Stark shift of 3-silylpyridine at 5 kV/cm

Treat 3-silylpyridine (SMILES [SiH3]c1cccnc1) as a rigid rotor with principal axes a, b and c, ignoring nuclear spin. Its calculated dipole (B3LYP/def2-SVPD) is 0.41 D along the a axis and 1.95 D along the b axis. With no angular momentum about the field, a state is a function of the field's direction n = (x, y, z) in the frame (a, b, c). In GHz, with its rounded rotational constants, a coupling of 0.5034 per D·kV/cm and L = −i n×∇ on the unit sphere,

H = 5.5 L_x² + 1.5 L_y² + 1.2 L_z² − 1.03x − 4.91y.

Bound its lowest eigenvalue E, and how well 5 kV/cm orients the dipole. All claims are about this model, not about experiment.

Bounds, including derived ones and any figure marked "at least", are rounded outwards (lower ones down, upper ones up), and the field term's minimum is rounded down. Gaps and percentages come from the printed bounds.

The field term alone gives E ≥ −5.01688. To use the kinetic energy, take Barta's bound E ≥ min Hψ/ψ with ψ = exp(k·n). The linear part of this local energy is (2.7k_x − 1.03)x + (6.7k_y − 4.91)y, when k_z = 0, and the rest is −5.5(n×k)_x² − 1.5(n×k)_y² − 1.2(n×k)_z². Cancelling the linear part, with k ≈ (0.381, 0.733, 0), proves E ≥ −3.18. The better choice k = (0.2, 0.5, 0) has

Hψ/ψ ≈ −0.49x − 1.56y − 0.3x² + 0.24xy − 0.048y² − 1.435z².

Add 1.436(x² + y² + z² − 1), which is zero, and complete the squares:

1.136(x + 0.1056y − 0.2157)² + 1.375(y − 0.5483)² + 0.001z² − 1.9023.

Done in exact fractions, this gives E ≥ −1.903.

From above, k = (0.3, 0.65, 0) has |⟨n⟩| = coth 2|k| − 1/(2|k|) = 0.422607, with |k| = 0.715891, and energy (0.422607/0.715891)(1.35·0.3² + 3.35·0.65² − 1.03·0.3 − 4.91·0.65). Hence E ≤ −1.159.

For a convergent ladder, keep the spherical harmonics up to J, and within the rest replace the field term by its minimum, about −5.01688. That lowers H and leaves only shell J + 1 coupled; higher shells lie above 1.2(J + 2)(J + 3) − 5.01688. At J = 0 the coupled levels solve E = −1.03²/[3(−2.317 − E)] − 4.91²/[3(1.683 − E)], the rest of shell 1 lies at 1.983, and the bound is the least of all these.

J | lower | Ritz (upper) | gap/|E| | time
0 | −2.8 | 0 | 238% | 6 ms
1 | −1.213 | −1.120 | 7.9% | 5 ms
2 | −1.1769 | −1.1754 | 0.13% | 5 ms
3 | −1.1765018 | −1.1764923 | 0.00081% | 10 ms
4 | −1.1765004 | −1.1765003 | 8.5×10⁻⁶% | 8 ms

So the exponentials miss E by 62% from below and 1.5% from above, and the ladder passes them at J = 1 and J = 2. Second-order perturbation theory, −(1.03²/2.7 + 4.91²/6.7)/3 = −1.330, is too low by at least 0.15. Harmonic libration about the field, with quanta 3.470 and 7.314, gives half their sum less 5.01688, or 0.375, too high by at least 1.5. Taken alone, the dipole along a gives [−0.12666, −0.12665] and the dipole along b gives [−1.0854, −1.0853]; their sum is too low by at least 0.035.

E is concave in the field, and its slope against the relative field is −√(1.03² + 4.91²)⟨cos⟩, for the angle between dipole and field. At 4.95 and 5.05 kV/cm it is at least −1.15541 and −1.19774, against at most −1.1765 midway. So (−1.15541 + 1.1765)/0.01 ≤ √(1.03² + 4.91²)⟨cos⟩ ≤ (−1.1765 + 1.19774)/0.01, and for 3-silylpyridine ⟨cos⟩ lies in [0.4203, 0.4234]. The last Ritz state has ⟨n⟩ = (0.174, 0.395, 0), uncertified, for a dipole along (0.205, 0.979, 0). The next eigenvalue of this H, 2.7 above E without a field, lies in [2.210638, 2.210640] by the last row's matrices, which is 3.38713 to 3.38715 above it.

Gaps and ratios use the printed bounds unless stated. Intermediate decimals and uncertified values are each rounded from full precision. The comparisons with E use the table's best bounds, which are tighter than the worked exponentials'.